A waveguide of width 3 with one bulge

x | 0 | 6 | 10 | 16 | 18
ceiling | 3 | 2 | 4 | 5 | 3
floor | 0 | 1 | 2 | 1 | 0

Two hard walls run straight between these heights, and level beyond them. Bound the eigenvalues λₙ of −∇² below the continuum.

Bounds are rounded outwards (lower ones down, upper ones up). Gaps and percentages come from the printed numbers.

The continuum's edge is π²/9 = 1.096623. A cross-section of width w costs at least V = π²/w², so the lowest level of −f″ + Vf is a lower bound. Trial states f(x) times the local transverse ground state instead see W = V + (π²(a² + ab + b²)/3 + (a − b)²/4)/w², where a and b are the floor's and ceiling's slopes. So every level of −f″ + Wf is an upper bound (Born–Huang).

x | w | a, b | Ww²
0 to 6 | 3 to 1 | 1/6, −1/6 | 109π²/108 + 1/36 = 9.989
6 to 10 | 1 to 2 | 1/4, 1/2 | 55π²/48 + 1/64 = 11.32
10 to 16 | 2 to 4 | −1/6, 1/6 | 109π²/108 + 1/36 = 9.989
16 to 18 | 4 to 3 | −1/2, −1 | 19π²/12 + 1/16 = 15.69

At the energy edge − κ², the solution that decays on the left starts with f′/f = κ. By Sturm, a level lies lower exactly if f has a node or ends with f′/f < −κ. In unit steps, integrate with each step's least V at κ = 0.51, and with its largest W at κ = 0. The integration carries unrounded values.

to x | w there | least V | f′/f | largest W | f′/f
1 | 8/3 | 1.097 | 0.510 | 1.405 | 0.280
2 | 7/3 | 1.388 | 0.683 | 1.835 | 0.715
3 | 2 | 1.813 | 0.939 | 2.497 | 1.130
4 | 5/3 | 2.467 | 1.247 | 3.596 | 1.559
5 | 4/3 | 3.553 | 1.631 | 5.619 | 2.117
6 | 1 | 5.552 | 2.163 | 9.989 | 2.979
7 | 5/4 | 6.317 | 2.339 | 11.325 | 3.198
8 | 3/2 | 4.386 | 1.894 | 7.248 | 2.485
9 | 7/4 | 3.223 | 1.559 | 5.033 | 1.992
10 | 2 | 2.467 | 1.297 | 3.698 | 1.626
11 | 7/3 | 1.813 | 1.026 | 2.497 | 1.219
12 | 8/3 | 1.388 | 0.798 | 1.835 | 0.914
13 | 3 | 1.097 | 0.598 | 1.405 | 0.652
14 | 10/3 | 0.888 | 0.409 | 1.110 | 0.403
15 | 11/3 | 0.734 | 0.213 | 0.899 | 0.134
16 | 4 | 0.617 | −0.020 | 0.743 | −0.233
17 | 7/2 | 0.617 | −0.263 | 1.281 | −0.076
18 | 3 | 0.806 | −0.401 | 1.743 | 0.491

The first ends above −0.51 with no node, so no level is below 0.8365. The second fails to show binding. These and finer steps give these levels, where with V only the first is a bound:

step | levels with V | with W
1 | 0.8467 | unbound
1/4 | 0.8975 | 1.0725
1/32 | 0.9144 | 1.0517

Cutting off a lead 1.5 widths down with a Robin wall of coefficient κ leaves a tail that costs at least its threshold minus κ². So λₙ is at least the smaller of that and the cut region's n-th level, which finite elements bound by Lehmann–Goerisch. The same functions, with tails that decay at the rate κ, give upper bounds. Binding is the edge minus the upper bound.

n | κ | lower | upper | binding/edge | gap/binding
1 | 0.2687 | 1.02435 | 1.02436 | 6.59% | 0.014%

Neumann cuts at x = 0 and 18 leave level 2 at or above 1.479, so exactly one level lies below the edge. Of the binding energy of λ₁, in steps of 1/32, V gives 252%, and W gives 62%.